Ground-state bootstrap of two coupled Kerr oscillators

Bosonic modes a and b have, with no cut-off on the number of quanta,
  H = a†²a² + 2a†a + b†²b² + 2b†b − 0.5(a†b + b†a) − 0.5(a†b† + ab).
Bound its lowest eigenvalue E₀ on both sides.

Bounds, including derived ones, are rounded outwards (lower ones down, upper ones up). Widths and growth factors come from the printed numbers, and keep two significant digits.

Means are taken in a ground state, averaged over (a, b) → (−a, −b), (a, b) → (b, a) and complex conjugation, so they are real. The equations of motion are
  [a, H] = 2a†a² + 2a − 0.5b† − 0.5b
  [b, H] = 2b†b² − 0.5a† − 0.5a + 2b
Stationarity, ⟨[O, H]⟩ = 0, gives
  O = a²: 4⟨a†a³⟩ + 6⟨a²⟩ − ⟨ab⟩ − ⟨b†a⟩ = 0
  O = ab: 2⟨a†a²b⟩ + 2⟨b†ab²⟩ − 0.5⟨a²⟩ − 0.5⟨a†a⟩ + 4⟨ab⟩ − 0.5⟨b²⟩ − 0.5⟨b†b⟩ − 0.5 = 0
No operator lowers the ground energy, so ⟨O†[H, O]⟩ ≥ 0:
  O = a: −2⟨a†²a²⟩ − 2⟨a†a⟩ + 0.5⟨ab⟩ + 0.5⟨b†a⟩ ≥ 0
  O = a†: 2⟨a†²a²⟩ + 6⟨a†a⟩ − 0.5⟨ab⟩ − 0.5⟨b†a⟩ + 2 ≥ 0
  O = a†a: 0.5⟨ab⟩ + 0.5⟨b†a⟩ ≥ 0
  O = a†b: 2⟨a†²b†a²b⟩ − 2⟨a†b†²ab²⟩ + 0.5⟨a†a²b⟩ + 0.5⟨a†b†a²⟩ + 4⟨a†b†ab⟩ − 0.5⟨b†ab²⟩ − 0.5⟨b†²ab⟩ − 2⟨b†²b²⟩ + ⟨ab⟩ + 0.5⟨b†a⟩ ≥ 0

For a short certificate, H equals −0.068 + Σ v†Gv, where the positive pivots of G's Gaussian elimination show that it is a sum of squares:
  v = (b², a², 1), G = [1, 0, −0.02328; 0, 1, −0.02328; −0.02328, −0.02328, 0.00246], pivots ≈ 1.0, 1.0, 0.0014
    v†Gv = a†²a² + b†²b² − 0.02328(a†² + a²) − 0.02328(b†² + b²) + 0.00246
  v = (b, a, b†, a†), G = [1.96723, −0.5024, 0.02328, −0.25; −0.5024, 1.96723, −0.25, 0.02328; 0.02328, −0.25, 0.03277, 0.0024; −0.25, 0.02328, 0.0024, 0.03277], pivots ≈ 2.0, 1.8, 1.0×10⁻⁴, 9.8×10⁻⁵
    v†Gv = 0.02328(a†² + a²) + 2a†a − 0.5(a†b† + ab) − 0.5(a†b + b†a) + 0.02328(b†² + b²) + 2b†b + 0.06554
So E₀ ≥ −0.068.

By themselves, squares O†O with O above degree 2 add nothing, since their leading terms can't cancel. They count in the rows that impose both ⟨O†O⟩ ≥ 0 and ⟨O†[H, O]⟩ ≥ 0. The table has the least and greatest ⟨H⟩ that the constraints allow, for all O up to a degree, from exactly checked semidefinite duals. The width between them is relative to 0.0656, the best upper bound's gain over the best coherent state, whose energy is about 0.

constraints | free moments | lower | upper | width | seconds
squares only | 15 | −0.06583 | none | — | 0.05
both, degree 2 | 21 | −0.06582 | −0.0640 | 0.028 | 0.1
both, degree 3 | 44 | −0.0655983182 | −0.065598279 | 6.0×10⁻⁷ | 0.4

A trial state with 30 oscillator states a mode gives E₀ ≤ −0.0655983162. With constraints left out at degree 3, and a looser tolerance that alone can cost up to 7×10⁻¹⁰, each bound's distance from the opposite end of the best interval, [−0.0655983182, −0.0655983162], grows by the factor in brackets:

restriction | lower | upper
O above degree 2 only annihilates | −0.065611 (×6300) | −0.0643 (×33000)
O above degree 2 has at most one creation operator | −0.0655983261 (×5.0) | −0.0643 (×33000)
no O above degree 2 mixes modes | −0.06559901 (×350) | −0.065552 (×1200)
⟨O†[H, O]⟩ ≥ 0 only to degree 2, stationarity kept | −0.0655983187 (×1.3) | −0.0643 (×33000)
⟨O†O⟩ only to degree 2 | −0.065642 (×22000) | −0.0655935 (×120)

With ⟨H⟩ at most the trial state's energy, the constraints bound other means, beside uncertified values.

mean of | certified at degree 3 | an optimum with squares only
a†a | [0.01765, 0.01766] | 0.018
a†²a² | [0.0007567, 0.0007574] | 0.00082
a†² + a² | [0.04504, 0.04506] | 0.046
a†b + b†a | [0.01157, 0.01158] | 0.012
a†b† + ab | [0.26391, 0.26392] | 0.27
a†b†ab | [0.01744, 0.01745] | 0.018

The vacuum gives E₀ ≤ 0. On the Fock states |0, 0⟩, |0, 2⟩, |1, 1⟩, |2, 0⟩, |2, 2⟩,
  H = [0, 0, −0.5, 0, 0; 0, 6, −0.5√2, 0, 0; −0.5, −0.5√2, 4, −0.5√2, −1; 0, 0, −0.5√2, 6, 0; 0, 0, −1, 0, 12],
and the vector (1, 0.02, 0.13, 0.02, 0.01) gives E₀ ≤ −0.06519. The ratio ⟨a†²a²⟩/⟨a†a⟩² is in [2.4262, 2.4313], so the quanta are bunched. The variance of i(a† − a) is in [0.9902, 0.9903], below the vacuum's 1. The covariance of a†a and b†b is positive, in [0.01712, 0.01714].